An infinite doubly bridged ribbon of BaBr₂, with a cell of 8.5 bohr and model ions

The chain runs along x with period a = 8.5 bohr, and each cell holds Ba at (0, 0, 0) and Br at ±(1/2, 4.1, 0), given as (x/a, y, z) with y and z in bohr. The atoms are clamped model ions, with Z = 2, r_c = 2.25 for Ba, and Z = 7, r_c = 0.8 for Br. They repel as point charges, and attract an electron by −Z[erf(2r/r_c + 2) + erf(2r/r_c − 2)]/2r. Electrons, N = 16 per cell, move in all of three-dimensional space with kinetic energy p²/2 and repulsion 1/r (atomic units). Bound the ground-state energy per cell, e, in the limit of long periodic supercells.

Bounds are rounded outwards (lower ones down, upper ones up). Gaps and percentages come from the printed numbers.

From below. Replace the repulsion by erf(r/s)/r with s = 2.2, which is smaller and has a positive Fourier transform. Its energy then lies above its tangent at any reference charge (Onsager). Neutralize each ion by Gaussian clouds ∝ exp(−r²/w²), with the charges Ba 2 (w = 4); Br 7 (w = 1.3). The electrons become independent, and a cloud of charge q adds q erf(r/√(w² + s²))/r to its ion's potential, which makes it short-ranged:

r | 0.7 | 1 | 3 | 4 | 6
Ba | 0.42 | 0.37 | −0.12 | −0.10 | −0.021
Br | −0.60 | −2.4 | −0.23 | −0.047 | −0.0010

The constants per cell are −N/(s√π) = −4.103 for the electrons' self-energy, −19.657 for the clouds', and 0.767 from the leftover repulsions Σqq′ erfc(d/√(w² + w′² + s²))/d between sites at distance d. They come from these pairs, at unrounded d:

pair | d | number per cell | energy
Ba–Br | 5.905 | 4 | 0.744
Ba–Ba | 8.500 | 1 | 0.022
others | – | – | 0.0009

Neumann walls can only lower the levels, so cut space at a centred tube of cross-section 18 × 10. Outside it the potential exceeds −0.068, so nothing there lies below the Fermi level, −0.522. Each screened ion's potential is negative from the walls on, so adding its mirror images lowers the potential inside and makes it periodic. Those bands are certified with 4593 cosine and plane waves, where a Schur complement for the others costs 0.037, and on 16 k-points, where concavity in k costs 0.0043. With both allowances they sum to at least −10.778, and the occupied ones, with all but the farthest waves' part of that complement, are:

band | parity | near k = 0 | sampled range | electrons | energy
1 | even in y, even in z | −1.102 | −1.102 to −1.101 | 2 | −2.203
2 | odd in y, even in z | −1.101 | about −1.101 | 2 | −2.202
3 | even in y, even in z | −0.536 | −0.538 to −0.536 | 2 | −1.074
4 | odd in y, even in z | −0.532 | −0.538 to −0.532 | 2 | −1.070
5 | even in y, even in z | −0.533 | −0.536 to −0.533 | 2 | −1.070
6 | odd in y, even in z | −0.531 | about −0.531 | 2 | −1.062
7 | even in y, odd in z | −0.524 | −0.524 to −0.523 | 2 | −1.046
8 | odd in y, odd in z | −0.523 | −0.523 to −0.522 | 2 | −1.045
The energies total −10.772. Concavity, the farthest waves and rounding take off another 0.006.

From above. Take Bloch orbitals that vanish on the walls (4018 waves, periodic parts frozen around each of 6 k-points). Confining the electric field to the tube can only raise its energy (Thomson), which bounds the electrostatics by an Ewald sum over mirror images, whose cores only repel. The freezing damps exchange at separation r by no more than a factor 1 − (r/28)², and what lies beyond is negative and dropped.

trial state | kinetic | ions and Hartree ≤ | exchange ≤ | e ≤ | time
unpolarized | 8.980 | −30.913 | −5.183 | −27.11 | 10 s

The lower bound depends on the clouds as follows, each with its own s. The sums list the three constants in the order above, and gaps are relative to the trial state's exchange energy.

clouds | s | constants + bands | e ≥ | gap to −27.11, over 5.183 | time
points (w = 0) | 2.3 | −3.925 − 25.021 + 0.003 − 6.639 | −35.59 | 164% | 6 s
Ba 2 (w = 4); Br 7 (w = 1.3) | 2.2 | −4.103 − 19.657 + 0.767 − 10.778 | −33.78 | 129% | 6 s

At fixed clouds, s trades two losses, measured here in the best trial state: the dropped repulsion erfc(r/s)/r, mirror images included, and the energy of the density's fluctuations about its mean.

s | dropped repulsion | fluctuations | constants + bands | e ≥
0.99 | 1.07 | 4.74 | −9.118 − 26.872 + 0.522 − 1.180 | −36.65
1.5 | 2.38 | 2.26 | −6.018 − 23.688 + 0.602 − 3.310 | −32.42
2.2 | 4.56 | 1.04 | −4.103 − 19.657 + 0.767 − 10.778 | −33.78
2.8 | 6.47 | 0.615 | −3.224 − 16.864 + 0.967 − 16.899 | −36.02
3.3 | 7.97 | 0.422 | −2.735 − 14.981 + 1.184 − 21.305 | −37.84

The walls can also be moved in. The spreads are the electrons' uncertified rms y and z.

tube | potential outside ≥ | e ≥ (Neumann) | spread | e ≤ (Dirichlet) | spread
14 × 6 | −0.71 | −35.97 | some at the floor | −26.17 | 4.06, 1.08
16 × 8 | −0.21 | −33.85 | 4.19, 1.09 | −26.97 | 4.13, 1.21
18 × 10 | −0.068 | −33.78 | 4.18, 1.07 | −27.11 | 4.16, 1.28

So −32.42 ≤ e ≤ −27.11, a gap of 0.332 per electron. Per cell it is 102% of the trial exchange energy and 20% of the upper bound's size. Narrowing the tube to 14 × 6 costs 2.19 below and 0.94 above, and there the proved floor outside, which is not sharp, limits the Fermi level. The scan improves on the first choice, s = 2.2. At s = 1.5 the two losses make up 44.8% and 42.6% of the gap, and the band sum's allowances, 0.024 there, 0.5%, which leaves 12.1% for the rest.